A wire network of seven cells at flux 1/12 per square

1 2 · ·
1 2 3 4
5 5 6 ·
7 5 5 ·

Equal digits mark the unit squares of one cell, and thin wires follow the cells' outlines. With f = 1/12 flux quanta per square, bound the lowest eigenvalue λ of (−i d/ds − a)², where a is the vector potential along a wire and junctions are Kirchhoff. In a superconductor, λ sets the Little–Parks shift of Tc.

Bounds are rounded outwards (lower ones down, upper ones up). Percentages come from the printed bounds.

From the picture's lower left corner, the junctions are at A(1, 4), B(2, 3), C(3, 3), D(0, 2), E(1, 2), F(2, 2), G(3, 2), H(0, 1), I(3, 1), J(1, 0). A ring of length P whose flux is δ from an integer costs at least (2πδ/P)². Share out each wire's kinetic energy among rings:

cells enclosed | wires | P | flux | level | share | share×level ≥
4 | CG CG′ | 4 | 1/12 | π²/576 | 1/2 | 0.0085
7 | HJ HJ′ | 4 | 1/12 | π²/576 | 1/2 | 0.0085
1, 5 | AD AE DH EF FI HJ IJ | 14 | 1/2 | π²/196 | 1/6 | 0.0083
2, 5 | AB AE BF DE DH FI HJ IJ | 14 | 1/2 | π²/196 | 1/3 | 0.0167
3, 4 | BC BF CG′ FG | 6 | 1/6 | π²/324 | 1/6 | 0.0050
3, 6 | BC BF CG FI GI | 6 | 1/6 | π²/324 | 1/6 | 0.0050
1, 2, 3 | AB AD BC CG DE EF FG | 10 | 5/12 | π²/144 | 1/6 | 0.0114
5, 6, 7 | DE DH EF FG GI HJ′ IJ | 10 | 1/2 | π²/100 | 1/6 | 0.0164
1, 2, 3, 4 | AB AD BC CG′ DE EF FG | 12 | 1/2 | π²/144 | 1/6 | 0.0114
1, 2, 5, 7 | AB AD BF DH FI HJ′ IJ | 14 | 3/4 | π²/784 | 1/6 | 0.0020
2, 3, 4, 6 | AB AE BC CG′ EF FI GI | 12 | 5/12 | 25π²/5184 | 1/6 | 0.0079
3, 5, 6, 7 | BC BF CG DE DH EF GI HJ′ IJ | 12 | 7/12 | 25π²/5184 | 1/6 | 0.0079

No wire's shares may exceed 1 in all, and each wire collects share×level from every ring through it. The phase θ is for later.

wire | cells beside it | ℓ | θ = 2πf∫x dy | share used | cost per probability
AB | 2 | 2 | −π/3 | 1 | 0.0167 + 0.0114 + 0.0114 + 0.0020 + 0.0079 = 0.0494
AD | 1 | 3 | 0 | 2/3 | 0.0083 + 0.0114 + 0.0114 + 0.0020 = 0.0331
AE | 1, 2 | 2 | −π/3 | 2/3 | 0.0083 + 0.0167 + 0.0079 = 0.0329
BC | 3 | 1 | 0 | 1 | 0.0050 + 0.0050 + 0.0114 + 0.0114 + 0.0079 + 0.0079 = 0.0486
BF | 2, 3 | 1 | −π/3 | 1 | 0.0167 + 0.0050 + 0.0050 + 0.0020 + 0.0079 = 0.0366
CG | 3, 4 | 1 | −π/2 | 1 | 0.0085 + 0.0050 + 0.0114 + 0.0079 = 0.0328
CG′ | 4 | 3 | −2π/3 | 1 | 0.0085 + 0.0050 + 0.0114 + 0.0079 = 0.0328
DE | 1, 5 | 1 | 0 | 1 | 0.0167 + 0.0114 + 0.0164 + 0.0114 + 0.0079 = 0.0638
DH | 5 | 1 | 0 | 1 | 0.0083 + 0.0167 + 0.0164 + 0.0020 + 0.0079 = 0.0513
EF | 2, 5 | 1 | 0 | 1 | 0.0083 + 0.0114 + 0.0164 + 0.0114 + 0.0079 + 0.0079 = 0.0633
FG | 3, 6 | 1 | 0 | 2/3 | 0.0050 + 0.0114 + 0.0164 + 0.0114 = 0.0442
FI | 5, 6 | 2 | −π/3 | 1 | 0.0083 + 0.0167 + 0.0050 + 0.0020 + 0.0079 = 0.0399
GI | 6 | 1 | −π/2 | 2/3 | 0.0050 + 0.0164 + 0.0079 + 0.0079 = 0.0372
HJ | 5, 7 | 2 | −π/6 | 1 | 0.0085 + 0.0083 + 0.0167 = 0.0335
HJ′ | 7 | 2 | 0 | 1 | 0.0085 + 0.0164 + 0.0020 + 0.0079 = 0.0348
IJ | 5 | 3 | −π/2 | 1 | 0.0083 + 0.0167 + 0.0164 + 0.0020 + 0.0079 = 0.0513

The cheapest wire bounds the whole, so λ ≥ 0.0328, set by CG and CG′. From above, London's trial state has constant modulus. If its phase winds (0, 0, 0, 0, 1, 0, 0) times around the cells, its loop currents 2πj obey Kirchhoff's equations, with lengths as resistances and winding − flux as the source:

6j₁ − 2j₂ − j₅ = −1/6
−2j₁ + 6j₂ − j₃ − j₅ = −1/6
−j₂ + 4j₃ − j₄ − j₆ = −1/12
−j₃ + 4j₄ = −1/12
−j₁ − j₂ + 10j₅ − 2j₆ − 2j₇ = 1 − 1/3
−j₃ − 2j₅ + 4j₆ = −1/12
−2j₅ + 4j₇ = −1/12

Thus j ≈ (−0.02815, −0.03266, −0.03604, −0.02984, 0.06306, 0.00169, 0.01070), and Σj×(right side) ≈ 0.05663. Times 4π², over the total length 27, this gives λ ≤ 0.08281. The windings (0, 0, 0, 0, 0, 0, 0) give the next-lowest value, 0.09787.

Solving on each wire gives an exact count. The levels below k² number Σ⌊kℓ/π⌋ plus the negative pivots of the Hermitian matrix with diagonal Σ cot kℓ and off-diagonals −Σexp(iθ)/sin kℓ.

Here every kℓ is below π, so only the pivots count.

k | pivots, A to J | count
0.2751 | 4.18, 7.84, 6.28, 7.50, 5.50, 7.24, 4.46, 3.80, 0.243, 0.0039 | 0
0.2752 | 4.18, 7.84, 6.28, 7.50, 5.49, 7.23, 4.46, 3.80, 0.239, −0.0080 | 1

The count gives 0.075680 ≤ λ ≤ 0.075736. The rings reach 43% of that upper bound, and London's exceeds it by 9.3%.

The three methods at this and other fields:

flux f | rings' bound, best shares | λ | London's bound | windings
1/20 | 0.0183 | 0.0342 to 0.0343 | 0.0353 | (0, 0, 0, 0, 0, 0, 0)
1/12 | 0.0342 | 0.075680 to 0.075736 | 0.0829 | (0, 0, 0, 0, 1, 0, 0)
1/10 | 0.0397 | 0.0777 to 0.0778 | 0.0830 | (0, 0, 0, 0, 1, 0, 0)
1/5 | 0.0392 | 0.119 to 0.120 | 0.163 | (0, 1, 0, 0, 1, 0, 0)
3/10 | 0.0743 | 0.206 to 0.207 | 0.298 | (0, 1, 0, 0, 2, 0, 0)
2/5 | 0.0451 | 0.170 to 0.171 | 0.303 | (1, 1, 1, 0, 2, 0, 0)
1/2 | 0.0590 | 0.125 to 0.126 | 0.303 | (1, 1, 0, 1, 2, 1, 0)